Three to six bosons of nucleon mass with an exponential force: energy bounds

N bosons of nucleon mass move in the three-dimensional continuum at zero total momentum, with H = Σpᵢ²/2m + Σv(rᵢⱼ) and
v(r) = −141 exp(−1.4r).
Energies are in MeV and lengths in fm, with ħ²/m = 41.47. N = 3 and 4 model the triton and ⁴He, whose spin and isospin allow a symmetric function of space; N = 5 and 6 are not nuclei. Bound the ground-state energy E for N = 3 to 6, and decide which clusters are stable.

Bounds and ranges are rounded outwards (lower ends down, upper ends up), with pair levels rounded down, and ⟨h⟩ and its terms up. Percentages come from the printed numbers, and those after ≤ are rounded up.

Pair bounds. E is at least the number of pairs times the lowest level of h = −a∇² + v. Dropping each pair's overall motion gives a = 41.47/(N − 1); the Hall–Post identity Σ(pᵢ − pⱼ)² = NΣpᵢ² − (Σpᵢ)² drops nothing and gives a = 82.94/N. From above, exp(−Σrᵢⱼ²/2Ns) gives each pair ⟨h⟩ = 3a/4s + ⟨v⟩. Percentages are gaps to the best upper bound, relative to its size.

N = 3. With a = 20.735, E ≥ 3 × (−8.63) = −25.89 (139%); with a ≈ 27.65, E ≥ 3 × (−4.25) = −12.75 (18%, 0.02 s). At s = 1.52, E ≤ 3 × (13.65 − 15.70) = −6.15; a function of Σrᵢⱼ² reaches −9.80.

N = 4. With a ≈ 13.82, E ≥ 6 × (−16.34) = −98.04 (110%); with a = 20.735, E ≥ 6 × (−8.63) = −51.78 (11%, <0.01 s). At s = 0.866, E ≤ 6 × (17.96 − 24.61) = −39.90; a function of Σrᵢⱼ² reaches −44.47.

N = 5. With a ≈ 10.37, E ≥ 10 × (−22.51) = −225.10 (91%); with a = 16.588, E ≥ 10 × (−12.70) = −127.00 (7.7%, 0.01 s). At s = 0.616, E ≤ 10 × (20.20 − 31.12) = −109.20; a function of Σrᵢⱼ² reaches −114.50.

N = 6. With a = 8.294, E ≥ 15 × (−27.6) = −414.0 (79%); with a ≈ 13.82, E ≥ 15 × (−16.4) = −246.0 (6.3%, 0.01 s). At s = 0.482, E ≤ 15 × (21.51 − 36.24) = −220.95; a function of Σrᵢⱼ² reaches −226.82.

Upper bounds from sums of K Gaussians exp(−Σcᵢⱼrᵢⱼ²), symmetrized as needed:
system | K | E ≤ | gap to the best lower bound | time
N = 3 | 1 | −6.18 | 61% | 0.02 s
N = 3 | 4 | −10.80 | 18% | 0.1 s
N = 3 | 12 | −10.84 | 18% | 0.4 s
N = 3 | 32 | −10.84 | 18% | 2.6 s
N = 4 | 1 | −39.94 | 25% | 0.01 s
N = 4 | 4 | −46.63 | 11% | 0.3 s
N = 4 | 10 | −46.65 | 11% | 1.1 s
N = 4 | 24 | −46.65 | 11% | 7.9 s
N = 5 | 1 | −109.2 | 15% | 0.03 s
N = 5 | 2 | −117.7 | 7.9% | 0.5 s
N = 5 | 6 | −117.8 | 7.8% | 3.6 s
N = 5 | 14 | −117.9 | 7.7% | 28 s
N = 6 | 1 | −221.0 | 11% | 0.2 s
N = 6 | 2 | −231.3 | 6.3% | 6.8 s
N = 6 | 4 | −231.5 | 6.3% | 24 s
N = 6 | 7 | −231.5 | 6.3% | 88 s
Temple's inequality is not used, as it needs ⟨H²⟩, which for this potential and these states was not available in closed form.

Uncertified moments, in h's lowest level / in the last trial state:
N | ⟨T⟩ | rms r | R: probability of r < R
3 | 39.40 / 39.80 | 2.634 / 2.450 | 0.8: 0.100 / 0.090; 1.9: 0.498 / 0.499; 4.9: 0.948 / 0.969
4 | 102.4 / 104.8 | 1.858 / 1.729 | 0.62: 0.098 / 0.085; 1.4: 0.488 / 0.486; 3.4: 0.951 / 0.976
5 | 192.9 / 197.7 | 1.516 / 1.423 | 0.53: 0.098 / 0.084; 1.2: 0.504 / 0.500; 2.7: 0.949 / 0.975
6 | 309.7 / 317.2 | 1.316 / 1.244 | 0.48: 0.102 / 0.087; 1: 0.463 / 0.453; 2.3: 0.947 / 0.973
Dividing ⟨h⟩'s excess by h's even-parity gap bounds the chance that a pair is outside that level: (−3.613 + 4.25)/4.25 ≤ 15% for N = 3, (−7.775 + 8.63)/8.63 ≤ 10% for N = 4, (−11.790 + 12.70)/12.70 ≤ 7.2% for N = 5 and (−15.43 + 16.4)/16.4 ≤ 6.0% for N = 6.

Results. Two particles have energy in [−0.46361, −0.46360] MeV. For N = 3, −12.75 ≤ E ≤ −10.84: it is 10.3 to 12.3 MeV below its lowest break-up threshold. For N = 4, −51.78 ≤ E ≤ −46.65: it is 33.9 to 41.0 MeV below its lowest break-up threshold. For N = 5, −127.00 ≤ E ≤ −117.9: it is 66 to 81 MeV below its lowest break-up threshold. For N = 6, −246.0 ≤ E ≤ −231.5: it is 104 to 129 MeV below its lowest break-up threshold.